XY network of six spins with a mode that reaches three spins

With Pauli matrices X, Y, Z, and no cut-off on the quanta, whose energy is the unit,
H = h + a†a + gV(a + a†), g = 0.6,
h = X₁X₂ + Y₁Y₂ + X₁X₅ + Y₁Y₅ + X₂X₃ + Y₂Y₃ + X₂X₆ + Y₂Y₆ + X₃X₄ + Y₃Y₄ + X₄X₅ + Y₄Y₅ + X₄X₆ + Y₄Y₆ + X₅X₆ + Y₅Y₆,
V = X₁ + X₄ + X₆.
Enclose the lowest energy E.

Bounds are rounded outwards (lower ones down, upper ones up). Gaps come from the printed numbers.

h has the lowest level −8.4453. With |A|² = A†A, dropping |a + gV|² leaves h − 0.36V² ≥ −9.671, where
V² = 3 + 2(X₁X₄ + X₁X₆ + X₄X₆).
The bound ignores the commutators
C = [h, V] = −2i(Z₁Y₂ + Z₁Y₅ + Y₂Z₆ + Y₃Z₄ + Z₄Y₅ + Y₄Z₆ + Z₄Y₆ + Y₅Z₆),
D = [V, C] = −4(Y₁Y₂ + Y₁Y₅ + Y₂Y₆ + Y₃Y₄ + Y₄Y₅ + Y₅Y₆) − 8(Y₄Y₆ − Z₄Z₆),
C†C = 32 + 8(Z₁Z₄ + Y₂Y₄ + Y₃Y₅ + Y₃Y₆ + Y₄Y₅ + X₄X₆ + Z₄Z₆ + Y₅Y₆) + 16(Z₁Z₆ + Y₂Y₅) + 8(Z₁Y₂Y₃Z₄ + Z₁Y₂Z₄Y₅ + Z₁Y₂Y₄Z₆ + Z₁Y₂Z₄Y₆ + Z₁Y₃Z₄Y₅ + Z₁Y₄Y₅Z₆ + Z₁Z₄Y₅Y₆ + Y₂Y₃Z₄Z₆ + Y₂Z₄Y₅Z₆ + Y₃Z₄Y₅Z₆) + 16Z₁Y₂Y₅Z₆.

Eigenstates have ⟨[H, Va]⟩ = ⟨(C − V)a − gV²⟩ = 0. Adding cg times this and its adjoint turns the square into |a + g(1 − c)V − gcC|², and leaves h − g²[(1 + c²)V² − c(1 − c)D + c²C†C]. Its lowest level, a lower bound on E for any c, is at least −9.443 at c = 0.05, −9.310 at 0.1, −9.268 at 0.15, −9.317 at 0.2 and −9.626 at 0.25 (near the best of eleven values tried, 30 ms in all). For c = 0.15 the operator is
h − 0.3681V² + 0.0459D − 0.0081C†C = −1.3635 + X₁X₂ + X₁X₅ + X₂X₃ + Y₂Y₃ + X₂X₆ + X₃X₄ + X₄X₅ + X₅X₆ + 0.8164(Y₁Y₂ + Y₁Y₅ + Y₂Y₆ + Y₃Y₄) − 0.7362(X₁X₄ + X₁X₆) − 0.0648(Z₁Z₄ + Y₂Y₄ + Y₃Y₅ + Y₃Y₆) − 0.1296(Z₁Z₆ + Y₂Y₅) + 0.7516(Y₄Y₅ + Y₅Y₆) + 0.199X₄X₆ + 0.6328Y₄Y₆ + 0.3024Z₄Z₆ − 0.0648(Z₁Y₂Y₃Z₄ + Z₁Y₂Z₄Y₅ + Z₁Y₂Y₄Z₆ + Z₁Y₂Z₄Y₆ + Z₁Y₃Z₄Y₅ + Z₁Y₄Y₅Z₆ + Z₁Z₄Y₅Y₆ + Y₂Y₃Z₄Z₆ + Y₂Z₄Y₅Z₆ + Y₃Z₄Y₅Z₆) − 0.1296Z₁Y₂Y₅Z₆.

The adiabatic bound works with the coordinate q = (a + a†)/2 instead. The zero-point energy of an oscillator of frequency κ gives a†a ≥ (1 − κ²)q² − (1 − κ)/2, and what is left can be minimized at each q. The lowest level of h + 1.2qV is concave in q, so it lies above its chords, and its slope is at most 3.6 in size. At q = 0, ±0.4, …, ±2.4 it is at least −8.446, −8.682, −9.292, −10.17, −11.243, −12.442, −13.785. With κ = 0.15 the worst piece is −6.951 − 2.6825q + 0.9775q² − 0.425, at q ≈ 1.372, so E ≥ −9.217. A finer and wider grid gives −9.197 at κ = 0.15, and a coherent state at q = 1.3 gives E ≤ −8.732.

Ritz gives −8.700 with 1 quantum, −8.804 with 2, −8.904 with 4 and −8.94380 with 8. From below, E ≥ x if every 64×64 pivot Fₙ = h + n − x − (n + 1)g²VFₙ₊₁⁻¹V is positive, where a completed square shows Fₙ ≥ n/2 for large n. With that and Ritz at 26 quanta, E is in [−8.9446809, −8.9446808] (0.2 s). Relative to the shift from h's level (≈ 0.499) the gaps are 146% (square), 65% (commutator) and 51% (adiabatic).

uncertified means | h | V² | D | C†C
lowest level at c = 0 | −7.97 | 4.73 | 15.43 | 29.00
at c = 0.15 | −7.85 | 4.95 | 13.76 | 27.70
Ritz state, with ⟨a†a⟩ ≈ 0.95 | −7.56 | 4.72 | 12.57 | 37.41

As g varies, with the lower bounds on the left:
g | square | commutator (c) | adiabatic (κ) | E | coherent state
0.15 | −8.500 | −8.478 (0.15) | −8.471 (0.95) | [−8.462, −8.461] | −8.445
0.3 | −8.678 | −8.582 (0.15) | −8.553 (0.8) | [−8.517, −8.516] | −8.445
0.45 | −9.028 | −8.798 (0.15) | −8.722 (0.5) | [−8.633, −8.632] | −8.445
0.6 | −9.671 | −9.268 (0.15) | −9.197 (0.15) | [−8.945, −8.944] | −8.732
0.9 | −12.587 | −12.305 (0.05) | −12.705 (0.05) | [−12.224, −12.223] | −12.211
1.2 | −17.952 | −17.745 (0.03) | −18.193 (0) | [−17.697, −17.696] | −17.688